Handy–Bessis bounds for the double well x¹² − x⁴

A particle on the whole line has H = ½p² + V, with V = x¹² − x⁴ and ħ = m = 1. V has local minima of −0.385 at x ≈ ±0.872; a local maximum of 0 at x = 0. Bound the lowest level, E₀.

Bounds, including derived ones, are rounded outwards (lower ones down, upper ones up). Widths come from the printed numbers.

The lowest state has no node, so μₜ = ∫xᵗψ dx are the moments of a positive measure. For a test function h, (H − E)h = R with
  R = −0.5h″ + (x¹² − x⁴ − E)h.
At E = E₀, ∫Rψ dx = 0. Taking h = xᵗ for even t gives
  μₜ₊₁₂ − μₜ₊₄ − Eμₜ − 0.5t(t − 1)μₜ₋₂ = 0
With μ₀ = 1, in terms of E, μ₂, μ₄, μ₆, μ₈ and μ₁₀,
  μ₁₂ = E + μ₄
  μ₁₄ = 1 + Eμ₂ + μ₆
  μ₁₆ = 6μ₂ + Eμ₄ + μ₈
  μ₁₈ = 15μ₄ + Eμ₆ + μ₁₀
  μ₂₀ = E + μ₄ + 28μ₆ + Eμ₈

Their Hankel matrix must be positive. For instance,
  μ₈μ₁₂ − μ₁₀² = Eμ₈ − μ₁₀² + μ₄μ₈ ≥ 0
  μ₁₀μ₁₄ − μ₁₂² = −E² + μ₁₀ − 2Eμ₄ + Eμ₁₀μ₂ + μ₁₀μ₆ − μ₄² ≥ 0
Where that fails, some h has R > 0, which the integral above forbids at E₀. At E = 0.4,
  h = x⁶ − 2x⁴ − 7x² + 15
  h″ = 30x⁴ − 24x² − 14
  R = x¹⁸ − 2x¹⁶ − 7x¹⁴ + 15x¹² − x¹⁰ + 2x⁸ + 6.6x⁶ − 29.2x⁴ + 14.8x² + 1
R is positive, with minimum 0.23 at x ≈ ±0.917. As h > 0 too, the local energy E + R/h exceeds E, and E₀ > 0.4 (Barta).
At E = 1,
  h = x⁶ − 10x⁴ + 40x² − 41
  h″ = 30x⁴ − 120x² + 80
  R = x¹⁸ − 10x¹⁶ + 40x¹⁴ − 41x¹² − x¹⁰ + 10x⁸ − 41x⁶ + 36x⁴ + 20x² + 1
R is positive, with minimum 1.0 at x = 0. Here h changes sign at x ≈ ±1.23. Kept only where h < 0, so that hR < 0, the test function is a trial state of energy below E, so E₀ < 1.
The table has the best bounds found as more moments are used, each with an exactly checked h. Diagonalization guides the search for E. The interval's width is relative to the first excitation energy, E₁ − E₀ ≈ 1.99.

moments up to | largest parity block | E₀ | width | seconds
x¹² | 4 | ≥ −0.39 | — | 0.02
x¹⁴ | 4 | ≥ −0.39 | — | 0.02
x¹⁶ | 5 | ≥ −0.07 | — | 0.02
x²⁰ | 6 | [0.56, 0.79] | 0.12 | 0.02
x²⁴ | 7 | [0.578, 0.638] | 0.030 | 0.03
x²⁸ | 8 | [0.6217, 0.636] | 0.0072 | 0.03
x³² | 9 | [0.6219, 0.6250] | 0.0016 | 0.04
x⁴⁰ | 11 | [0.62430, 0.624431] | 6.6×10⁻⁵ | 0.07

Any positive factor may multiply both the measure and the test function, which changes the recursion. With moments up to x²⁰, and factors scaled to the diagonalized state's size:

factor | E₀ | width
exp(−0.4x²) | [0.57, 0.82] | 0.13
exp(−x²) | [0.48, 0.79] | 0.16
exp(−3x²) | [0.46, 0.82] | 0.18
exp(−0.4x⁴) | [0.575, 0.73] | 0.078
exp(−x⁴) | [0.569, 0.72] | 0.076
exp(−2x⁴) | [−23.11, 1.01] | 12

With the factor exp(−x⁴),
  R = −0.5h″ + 4x³h′ + (x¹² − 8x⁶ − x⁴ + 6x² − E)h
  μₜ₊₁₂ − 8μₜ₊₆ − μₜ₊₄ + 2(2t + 3)μₜ₊₂ − Eμₜ − 0.5t(t − 1)μₜ₋₂ = 0
At E = 0.4,
  h = x⁴ − 0.6x² + 1.4
  h′ = 4x³ − 1.2x
  h″ = 12x² − 1.2
  R = x¹⁶ − 0.6x¹⁴ + 1.4x¹² − 8x¹⁰ + 3.8x⁸ + 11.4x⁶ − 10.2x⁴ + 2.64x² + 0.04
R is positive, with minimum 0.040 at x = 0. Also h > 0, so E₀ > 0.4.
At E = 0.629,
  h = x¹⁰ − 3.1x⁸ + 4.6x⁶ − 7.57x⁴ + 4.496x² − 7.164
  h′ = 10x⁹ − 24.8x⁷ + 27.6x⁵ − 30.28x³ + 8.992x
  h″ = 90x⁸ − 173.6x⁶ + 138x⁴ − 90.84x² + 8.992
  R = x²² − 3.1x²⁰ + 4.6x¹⁸ − 15.57x¹⁶ + 28.296x¹⁴ + 5.136x¹² − 62.469x¹⁰ + 66.5519x⁸ − 29.8174x⁶ + 5.86953x⁴ − 0.391984x² + 0.010156
R is positive, with minimum 0.0019 at x ≈ ±0.222. Here h changes sign at x ≈ ±1.55, so E₀ < 0.629.

moments up to | E₀ with this factor | width | seconds
x¹² | ≥ −9.08 | — | 0.02
x¹⁴ | [−1.35, 1.65] | 1.5 | 0.02
x¹⁶ | [0.48, 1.65] | 0.59 | 0.02
x²⁰ | [0.569, 0.72] | 0.076 | 0.02
x²⁴ | [0.613, 0.6274] | 0.0072 | 0.03
x²⁸ | [0.62396, 0.6274] | 0.0017 | 0.04
x³² | [0.62421, 0.62466] | 2.3×10⁻⁴ | 0.04
x⁴⁰ | [0.6244070, 0.624420] | 6.5×10⁻⁶ | 0.08

Perturbation theory about the oscillator 18x², whose lowest state is exp(−3x²), multiplies that state by 1 + h₁ + h₂ + …, with
  h₁ = (839035x² + 19190x⁴ − 6160x⁶ − 7920x⁸ − 8448x¹⁰ − 7680x¹²)/552960
Its partial sums, of the terms as rounded, compare with the best bounds on E₀ as follows.

order | energy term | sum | (sum − nearer bound)/(E₁ − E₀)
0 and 1 | ≈ 1.483 | 1.483 | 0.43
2 | ≈ −0.386 | 1.097 | 0.24
3 | ≈ −0.189 | 0.908 | 0.14
4 | ≈ −0.164 | 0.744 | 0.060
5 | ≈ 4.649 | 5.393 | 2.4
6 | ≈ −1014.933 | −1009.540 | −510

Let E* be the lowest level for odd states. With test functions x exp(−x⁴) h,
  R = −0.5h″ + (4x³ − x⁻¹)h′ + (x¹² − 8x⁶ − x⁴ + 10x² − E)h
  μₜ₊₁₂ − 8μₜ₊₆ − μₜ₊₄ + 2(2t + 5)μₜ₊₂ − Eμₜ − 0.5t(t + 1)μₜ₋₂ = 0
  μ₁₂ = E − 10μ₂ + μ₄ + 8μ₆
  μ₁₄ = 3 + Eμ₂ − 18μ₄ + μ₆ + 8μ₈
  μ₁₆ = 10μ₂ + Eμ₄ − 26μ₆ + μ₈ + 8μ₁₀
At E = 1.7,
  h = x⁴ − x² + 1.5
  h′ = 4x³ − 2x
  h″ = 12x² − 2
  R = x¹⁶ − x¹⁴ + 1.5x¹² − 8x¹⁰ + 7x⁸ + 15x⁶ − 21.2x⁴ + 6.7x² + 0.45
R is positive, with minimum 0.38 at x ≈ ±0.822. Also h > 0, so E* > 1.7.
At E = 2.8,
  h = x⁸ + 30x⁶ − 103x⁴ + 96x² − 116
  h′ = 8x⁷ + 180x⁵ − 412x³ + 192x
  h″ = 56x⁶ + 900x⁴ − 1236x² + 192
  R = x²⁰ + 30x¹⁸ − 103x¹⁶ + 88x¹⁴ − 357x¹² + 836x¹⁰ + 352.2x⁸ − 1966x⁶ + 1502.4x⁴ − 398.8x² + 36.8
R is positive, with minimum 2.1 at x ≈ ±0.468. Here h changes sign at x ≈ ±1.60, so E* < 2.8.
Moments up to x⁴⁰ put E* in [2.613884, 2.613913], and E* − E₀ in [1.989464, 1.989506].